# A lower bound from local energies: 6 electrons in 5 orbitals of ethenethiol with its C2–S bond stretched to 2.05 Å

Ethenethiol (C₂H₄S, SMILES C=CS, with its heavy atoms numbered from the left), with its C2–S bond stretched from 1.75 to 2.05 Å. Bond lengths in Å: C2–H6 1.08. We keep 6 electrons in 5 atom-centred combinations of RHF/6-31G* orbitals, and freeze the other 26. They are 1 = sp(C2→H6), 2 = s(H6), 3 = sp(C2→S), 4 = sp(S→C2), 5 = p(S). Only the Coulomb integrals (pp|qq) and the larger exchange integrals (pq|pq) are kept, and the mean field of the others is included in h. Off-diagonal elements of h that are smaller than 20 millihartree are dropped.

H = Σ h_pq E_pq + ½ Σ (pq|rs) (E_pq E_rs − δ_qr E_ps), where E_pq = a†_p↑ a_q↑ + a†_p↓ a_q↓. It is defined by these rounded integrals, in units of 5 millihartree, with h_pq = h_qp and (pq|rs) = (qp|rs) = (rs|pq). Any others are zero.
h11 = −473, h22 = −363, h33 = −483, h44 = −439, h55 = −393, h12 = −85, h13 = −20, h14 = −8, h24 = −9, h34 = −46
(11|11) = 167, (11|22) = 102, (11|33) = 123, (11|44) = 58, (11|55) = 46, (22|22) = 164, (22|33) = 72, (22|44) = 43, (22|55) = 37, (33|33) = 146, (33|44) = 74, (33|55) = 56, (44|44) = 111, (44|55) = 87, (55|55) = 92
(13|13) = 12, (45|45) = 7

Proved bounds are rounded outwards, and the gaps between them come from the printed numbers. Means, estimates and other approximate numbers below are rounded one at a time, so a list of them can miss its exact total in the last digit, and one that shows as zero may just be small. The bounds and gains that are used to compare choices come from unrounded coefficients, so a proof with rounded ones can differ from them. Choices that are combined are tuned again together, so their gains do not simply add.

The aim is to bound the lowest energy E with three up and three down electrons from below, using only a guess at the sizes of the ground state's amplitudes.

## A trial state

For an upper bound use a Gutzwiller state ψ. Start from the determinant with these molecular orbitals, given as unnormalized combinations of orbitals 1 to 5:
two electrons in each of (19, 20, 1, 0, 0), (0, −1, 14, 20, 0) and (0, 0, 0, 0, 1)
Expand it in occupations of the original orbitals, and multiply each term by g_p for every doubly occupied p, with g = (1, 0.7, 1, 0.55, 1).
Let z1 be the number of electrons in orbital 1 minus one, m1 its up electrons minus its down electrons, and so on. Summing exactly over the determinants of ψ gives, after rounding,
⟨z⟩ ≈ (0.10, −0.10, −0.04, 0.04, 1.00)
⟨z²⟩ ≈ (0.42, 0.42, 0.36, 0.36, 1.00)
The off-diagonal elements of h contribute −255.386 to its energy and the rest of H −1498.346, both rounded up, so E ≤ −1753.73.

## One square for each pair of determinants

Choose any positive number u_I for each determinant I. If H connects I and J by the element t, take the vector v = u_J |I⟩ ± u_I |J⟩, with the sign of t. The nonnegative operator |t| v v†/(u_I u_J) has that same element, and has |t| u_J/u_I and |t| u_I/u_J on its diagonal. Subtracting one of these for every such pair leaves a diagonal operator, with the values
e_I = H_II − Σ_J |H_IJ| u_J/u_I, summed over J ≠ I.
So E is at least the lowest of these local energies, which is Barta's inequality. The off-diagonal elements of H are the h_pq, for an electron that moves between p and q, and the exchange integrals (pq|pq), for two opposite spins that change places or a pair that moves. Measure the local energies from −1547, the lowest H_II, and write a determinant by what each orbital holds.

Taking every u = 1 gives Gershgorin's bound.

The lowest local energies are those of these determinants, and of any with the same sum:
|↑↓↑↓2⟩: 0 − 2·85 − 2·46 − 2·8 = −278
|↑↓↓↑2⟩: 12 − 2·85 − 2·46 − 2·20 − 2·9 − 12 = −320
|20022⟩: 57 − 2·85 − 2·46 − 2·20 − 2·9 − 12 = −275
So E ≥ −1547 − 320 = −1867. The mean local energy, weighted by u², is about −87.88.
That mean is the energy of u itself when the signs are ignored, so no choice of u can give a bound above it.

## Improving the guess

Raising u for a determinant raises its own local energy and lowers its neighbours'. So u should grow where the local energy is lowest. Take u to be a product of factors g^f, like a Jastrow factor, where each f is a simple function of the occupations. These are the families to try:
- each orbital's charge: z1, z2, z3, z4, z5
- Gutzwiller factors: z1², z2², z3², z4², z5²
- spins across the strong hops: m1 m2, m3 m4
- charges across the strong hops: z1 z2, z3 z4
- both ends of a strong hop charged: z1² z2², z3² z4²
- other pairs of charges: z1 z3, z1 z4, z2 z3, z3 z5, z4 z5
- other coupled spins: m1 m3, m1 m4, m2 m4, m4 m5
A family is promising if it accounts for much of the variation in the local energy. So each round shows the share of its variance, weighted by u², that a least-squares fit gains from the family. But the bound depends only on the lowest local energies, so a family helps only if it tells those determinants from their neighbours. The last column is the lowest local energy with that family added, when all the g are tuned to make it highest (computed, not proved). We take the best by that column, for up to four rounds. After each choice we tune the g with a preference for values near 1, round them, and then adjust them in steps of 0.01 to raise the bound. That preference, as well as the rounding, can leave the bound below the value in the table.

## Round 1

| family | share of the variance | lowest local energy |
| --- | --- | --- |
| each orbital's charge | 52% | −320.0 |
| Gutzwiller factors | 17% | −298.3 |
| spins across the strong hops | 19% | −292.5 |
| charges across the strong hops | 36% | −303.0 |
| both ends of a strong hop charged | 5% | −302.0 |
| other pairs of charges | 14% | −296.5 |
| other coupled spins | 2% | −283.6 |

Take other coupled spins. Tuning, rounding and adjusting the g gives
u = 1.01^(m1 m3) · 2.15^(m1 m4) · 2.09^(m2 m4) · 1.18^(m4 m5)

The lowest local energies are those of these determinants, and of any with the same sum, where the ratios are shown rounded:
|↑↓↑↓2⟩: 0 − 278·1.01852 ≈ −283.15
|↑↓↓↑2⟩: 12 − 262·0.9818 − 40·0.4698 − 18·0.9721 − 12·0.2163 ≈ −284.12
|↑↑↓↓2⟩: 12 − 40·2.1715 − 18·4.4935 − 16·4.5384 − 12·4.6225 ≈ −283.83
So E ≥ −1547 − 284.12 = −1831.12. The mean local energy, weighted by u², is about −83.94.

## Round 2

| family | share of the variance | lowest local energy |
| --- | --- | --- |
| each orbital's charge | 48% | −283.6 |
| Gutzwiller factors | 23% | −268.8 |
| spins across the strong hops | 22% | −272.5 |
| charges across the strong hops | 37% | −274.6 |
| both ends of a strong hop charged | 9% | −274.2 |
| other pairs of charges | 13% | −276.7 |

Take Gutzwiller factors. Tuning, rounding and adjusting the g gives
u = 0.89^(m1 m3) · 2.26^(m1 m4) · 2.44^(m2 m4) · 2.53^(m4 m5) · 0.84^(z1²) · 1.13^(z2²) · 1.88^(z3²) · 0.52^(z4²)

The lowest local energies are those of these determinants, and of any with the same sum, where the ratios are shown rounded:
|↑↓↓2↑⟩: 21 − 170·0.84479 − 46·1.37311 − 40·1.40549 − 12·1.00000 − 8·1.49072 − 9·0.38005 ≈ −269.34
|20022⟩: 57 − 170·1.0535 − 92·1.0229 − 40·0.7115 − 18·0.6975 − 12·1.0000 ≈ −269.22
|2↑↓↓↑⟩: 105 − 85·1.632 − 20·5.058 − 18·3.627 − 7·5.954 − 8·3.401 ≈ −269.05
So E ≥ −1547 − 269.35 = −1816.35. The mean local energy, weighted by u², is about −82.07.

## Round 3

| family | share of the variance | lowest local energy |
| --- | --- | --- |
| each orbital's charge | 42% | −253.8 |
| spins across the strong hops | 2% | −268.3 |
| charges across the strong hops | 44% | −249.0 |
| both ends of a strong hop charged | 1% | −254.0 |
| other pairs of charges | 11% | −236.7 |

Take other pairs of charges. Tuning, rounding and adjusting the g gives
u = 0.91^(m1 m3) · 2.48^(m1 m4) · 2.7^(m2 m4) · 3.01^(m4 m5) · 1.07^(z1²) · 0.85^(z2²) · 1.63^(z3²) · 0.49^(z4²) · 2.01^(z1 z3) · 1.23^(z1 z4) · 1.89^(z2 z3) · 1.03^(z3 z5) · 1.02^(z4 z5)

The lowest local energies are those of these determinants, and of any with the same sum, where the ratios are shown rounded:
|↑↓↑↓2⟩: 0 − 170·0.9180 − 46·0.8141 − 46·0.7983 − 8·0.4389 − 8·0.4218 ≈ −237.12
|↑↓↑2↓⟩: 9 − 85·1.22932 − 85·0.81256 − 46·1.11551 − 9·2.10541 − 8·0.29527 ≈ −237.18
|↑↓↓2↑⟩: 21 − 85·1.018 − 85·0.673 − 46·1.095 − 20·0.971 − 8·2.215 − 20·0.642 − 12·1.000 − 9·0.232 ≈ −237.17
So E ≥ −1547 − 237.19 = −1784.19. The mean local energy, weighted by u², is about −16.42.

## Round 4

| family | share of the variance | lowest local energy |
| --- | --- | --- |
| each orbital's charge | 17% | −221.0 |
| spins across the strong hops | 1% | −236.2 |
| charges across the strong hops | 16% | −232.2 |
| both ends of a strong hop charged | 0% | −232.0 |

Take each orbital's charge. Tuning, rounding and adjusting the g gives
u = 0.91^(m1 m3) · 2.57^(m1 m4) · 2.81^(m2 m4) · 1.93^(m4 m5) · 0.99^(z1²) · 0.85^(z2²) · 2.33^(z3²) · 0.33^(z4²) · 2.71^(z1 z3) · 0.94^(z1 z4) · 3.24^(z2 z3) · 2.17^(z3 z5) · 0.71^(z4 z5) · 0.97^(z1) · 0.83^(z2) · 0.48^(z3) · 1.57^(z4) · 1.65^(z5)

The lowest local energies are those of these determinants, and of any with the same sum, where the ratios are shown rounded:
|↑↓↑↓2⟩: 0 − 85·0.98840 − 85·0.72368 − 46·0.82701 − 46·0.72210 − 8·0.40141 − 8·0.30396 ≈ −222.43
|↑↓↓↑2⟩: 12 − 85·0.9785 − 85·0.7164 − 46·0.8187 − 46·0.7149 − 20·0.3236 − 20·0.2807 − 9·0.4119 − 9·0.2284 − 12·0.1514 ≈ −222.28
|↑2↓↓↑⟩: 149 − 19·6.6049 − 85·1.1329 − 20·3.1916 − 9·3.6426 − 20·1.2416 − 8·2.5391 − 8·0.9692 ≈ −222.30
So E ≥ −1547 − 222.43 = −1769.43. The mean local energy, weighted by u², is about −167.20.

## Where the slack is

The bound is about 15.70 below the upper bound. In ψ the squares account for 13.81 of that, and local energies above the lowest for 1.89. A perfect u would give about −1763.53 (computed, not proved), which is the lowest energy if every off-diagonal element of H is made negative. The rest of the way to E is the price of ignoring the signs, which can't all be favourable around every loop of moves.

## Result

So −1769.43 ≤ E ≤ −1753.73 is proved for this Hamiltonian. The window is 15.70 wide (about 79 millihartree). Diagonalizing in floating point gives E ≈ −1754.56, which isn't part of the proof.

# The same method for 6 electrons in 5 orbitals of ethenethiol with its C2–S bond stretched to 4.50 Å

Ethenethiol (C₂H₄S, SMILES C=CS, with its heavy atoms numbered from the left), with its C2–S bond stretched from 1.75 to 4.50 Å. Bond lengths in Å: C2–H6 1.08. We keep 6 electrons in 5 atom-centred combinations of RHF/6-31G* orbitals, and freeze the other 26. They are 1 = sp(C2→H6), 2 = s(H6), 3 = p(C2→S), 4 = p(S→C2), 5 = pz(S). Only the Coulomb integrals (pp|qq) and the larger exchange integrals (pq|pq) are kept, and the mean field of the others is included in h. Off-diagonal elements of h that are smaller than 20 millihartree are dropped.

H = Σ h_pq E_pq + ½ Σ (pq|rs) (E_pq E_rs − δ_qr E_ps), where E_pq = a†_p↑ a_q↑ + a†_p↓ a_q↓. It is defined by these rounded integrals, in units of 5 millihartree, with h_pq = h_qp and (pq|rs) = (qp|rs) = (rs|pq). Any others are zero.
h11 = −385, h22 = −305, h33 = −332, h44 = −322, h55 = −324, h12 = −84, h13 = −20, h23 = 18, h34 = −8
(11|11) = 167, (11|22) = 101, (11|33) = 118, (11|44) = 26, (11|55) = 23, (22|22) = 165, (22|33) = 71, (22|44) = 23, (22|55) = 21, (33|33) = 121, (33|44) = 29, (33|55) = 25, (44|44) = 86, (44|55) = 79, (55|55) = 92
(13|13) = 13

The aim is to bound the lowest energy E with three up and three down electrons from below, using only a guess at the sizes of the ground state's amplitudes.

## A trial state

For an upper bound use a Gutzwiller state ψ. Start from the determinant with these molecular orbitals, given as unnormalized combinations of orbitals 1 to 5:
two electrons in each of (20, 20, 0, 1, 0), (0, −1, 3, 20, 0) and (0, 0, 0, 0, 1)
Expand it in occupations of the original orbitals, and multiply each term by g_p for every doubly occupied p, with g = (0.95, 0.7, 1, 0.05, 1).
Summing exactly over the determinants of ψ gives, after rounding,
⟨z⟩ ≈ (0.14, −0.10, −0.08, 0.04, 1.00)
⟨z²⟩ ≈ (0.42, 0.41, 0.10, 0.06, 1.00)
The off-diagonal elements of h contribute −177.366 to its energy and the rest of H −1215.437, both rounded up, so E ≤ −1392.80.

## One square for each pair of determinants

The off-diagonal elements of H are the h_pq, for an electron that moves between p and q, and the exchange integrals (pq|pq), for two opposite spins that change places or a pair that moves. Measure the local energies from −1249, the lowest H_II, and write a determinant by what each orbital holds.

Taking every u = 1 gives Gershgorin's bound.

The lowest local energies are those of these determinants, and of any with the same sum:
|↑↓↑↓2⟩: 0 − 2·84 − 2·18 − 2·8 = −220
|↑↓↓↑2⟩: 13 − 2·84 − 2·20 − 2·8 − 13 = −224
|↑↓↓2↑⟩: 18 − 2·84 − 2·20 − 13 − 8 = −211
So E ≥ −1249 − 224 = −1473. The mean local energy, weighted by u², is about −12.80.

## Improving the guess

Take u to be a product of factors g^f, like a Jastrow factor, where each f is a simple function of the occupations. These are the families to try:
- each orbital's charge: z1, z2, z3, z4, z5
- Gutzwiller factors: z1², z2², z3², z4², z5²
- spins across the strong hops: m1 m2
- charges across the strong hops: z1 z2
- both ends of a strong hop charged: z1² z2²
- other pairs of charges: z1 z3, z1 z4, z2 z3, z3 z4, z4 z5
- other coupled spins: m1 m3, m2 m3, m3 m4
The last column is the lowest local energy with that family added, when all the g are tuned to make it highest (computed, not proved).

## Round 1

| family | share of the variance | lowest local energy |
| --- | --- | --- |
| each orbital's charge | 65% | −224.0 |
| Gutzwiller factors | 15% | −209.0 |
| spins across the strong hops | 10% | −206.6 |
| charges across the strong hops | 26% | −211.6 |
| both ends of a strong hop charged | 4% | −210.8 |
| other pairs of charges | 20% | −199.6 |
| other coupled spins | 1% | −206.2 |

Take other pairs of charges. Tuning, rounding and adjusting the g gives
u = 2.03^(z1 z3) · 1.38^(z1 z4) · 1.92^(z2 z3) · 1.33^(z3 z4)

The lowest local energies are those of these determinants, and of any with the same sum, where the ratios are shown rounded:
|↑↓↓↑2⟩: 13 − 181·1.0000 − 40·0.4926 − 16·0.7519 ≈ −199.73
|↑↓↓2↑⟩: 18 − 84·1.38000 − 84·0.72464 − 21·1.00000 − 20·0.51113 − 20·0.47476 ≈ −199.51
|2↑0↓2⟩: 32 − 58·2.0300 − 84·1.0573 − 13·1.0000 − 8·1.4710 ≈ −199.32
So E ≥ −1249 − 199.74 = −1448.74. The mean local energy, weighted by u², is about 65.98.

## Round 2

| family | share of the variance | lowest local energy |
| --- | --- | --- |
| each orbital's charge | 16% | −197.2 |
| Gutzwiller factors | 5% | −176.8 |
| spins across the strong hops | 5% | −180.1 |
| charges across the strong hops | 7% | −182.7 |
| both ends of a strong hop charged | 1% | −183.5 |
| other coupled spins | 0% | −186.5 |

Take Gutzwiller factors. Tuning, rounding and adjusting the g gives
u = 1.27^(z1 z3) · 1.08^(z1 z4) · 1.47^(z2 z3) · 0.88^(z3 z4) · 1.39^(z4 z5) · 0.94^(z1²) · 0.95^(z2²) · 0.7^(z3²) · 0.51^(z4²)

The lowest local energies are those of these determinants, and of any with the same sum, where the ratios are shown rounded:
|↑↓↓↑2⟩: 13 − 168·0.893 − 40·0.518 − 13·1.000 − 8·0.564 − 8·0.292 ≈ −177.59
|↑↓↓2↑⟩: 18 − 84·0.96444 − 84·0.82685 − 13·1.00000 − 20·0.63586 − 8·1.37255 − 20·0.42216 ≈ −177.61
|↑↓022⟩: 48 − 84·1.1163 − 84·0.7144 − 16·1.7734 − 20·1.0942 − 18·1.1943 ≈ −177.53
So E ≥ −1249 − 177.61 = −1426.61. The mean local energy, weighted by u², is about 9.07.

## Round 3

| family | share of the variance | lowest local energy |
| --- | --- | --- |
| each orbital's charge | 37% | −167.8 |
| spins across the strong hops | 4% | −169.5 |
| charges across the strong hops | 36% | −176.5 |
| both ends of a strong hop charged | 3% | −173.9 |
| other coupled spins | 1% | −167.5 |

Take other coupled spins. Tuning, rounding and adjusting the g gives
u = 1.09^(z1 z3) · 1.04^(z1 z4) · 1.29^(z2 z3) · 0.8^(z3 z4) · 1.32^(z4 z5) · 0.92^(z1²) · 0.98^(z2²) · 0.54^(z3²) · 0.68^(z4²) · 1.78^(m1 m3) · 1.74^(m2 m3) · 0.83^(m3 m4)

The lowest local energies are those of these determinants, and of any with the same sum, where the ratios are shown rounded:
|20↑↓2⟩: 40 − 84·1.13464 − 84·1.08421 − 20·0.37765 − 18·0.41958 − 8·0.61896 − 8·0.23449 ≈ −168.32
|↑↓022⟩: 48 − 84·1.1097 − 84·0.7325 − 8·2.0343 − 8·1.9439 − 20·0.7532 − 18·0.8156 ≈ −168.32
|↑02↓2⟩: 54 − 84·1.1110 − 18·3.0044 − 20·2.6479 − 18·0.6532 − 8·1.2046 ≈ −167.76
So E ≥ −1249 − 168.32 = −1417.32. The mean local energy, weighted by u², is about 5.07.

## Round 4

| family | share of the variance | lowest local energy |
| --- | --- | --- |
| each orbital's charge | 50% | −155.2 |
| spins across the strong hops | 2% | −167.5 |
| charges across the strong hops | 49% | −165.7 |
| both ends of a strong hop charged | 2% | −165.9 |

Take each orbital's charge. Tuning, rounding and adjusting the g gives
u = 1.59^(z1 z3) · 0.98^(z1 z4) · 1.88^(z2 z3) · 0.8^(z3 z4) · 0.81^(z4 z5) · 0.92^(z1²) · 0.91^(z2²) · 0.77^(z3²) · 0.38^(z4²) · 1.76^(m1 m3) · 1.73^(m2 m3) · 0.84^(m3 m4) · 0.83^(z1) · 0.72^(z2) · 0.84^(z3) · 1.99^(z4)

The lowest local energies are those of these determinants, and of any with the same sum, where the ratios are shown rounded:
|↑↓↑↓2⟩: 0 − 84·0.9487 − 84·0.7139 − 18·0.3590 − 18·0.2638 − 8·0.5795 − 8·0.1574 ≈ −156.76
|2↑0↓2⟩: 32 − 84·0.7257 − 20·2.6581 − 18·2.6098 − 13·1.0242 − 20·0.6267 − 8·0.2412 ≈ −156.88
|20202⟩: 185 − 168·1.2006 − 16·7.2374 − 36·0.6688 ≈ −156.58
So E ≥ −1249 − 156.88 = −1405.88. The mean local energy, weighted by u², is about −40.64.

## Where the slack is

The bound is about 13.08 below the upper bound. In ψ the squares account for 10.99 of that, and local energies above the lowest for 2.09. A perfect u would give about −1402.29 (computed, not proved), which is the lowest energy if every off-diagonal element of H is made negative. The rest of the way to E is the price of ignoring the signs, which can't all be favourable around every loop of moves.

## Result

So −1405.88 ≤ E ≤ −1392.80 is proved for this Hamiltonian. The window is 13.08 wide (about 65 millihartree). Diagonalizing in floating point gives E ≈ −1393.32, which isn't part of the proof.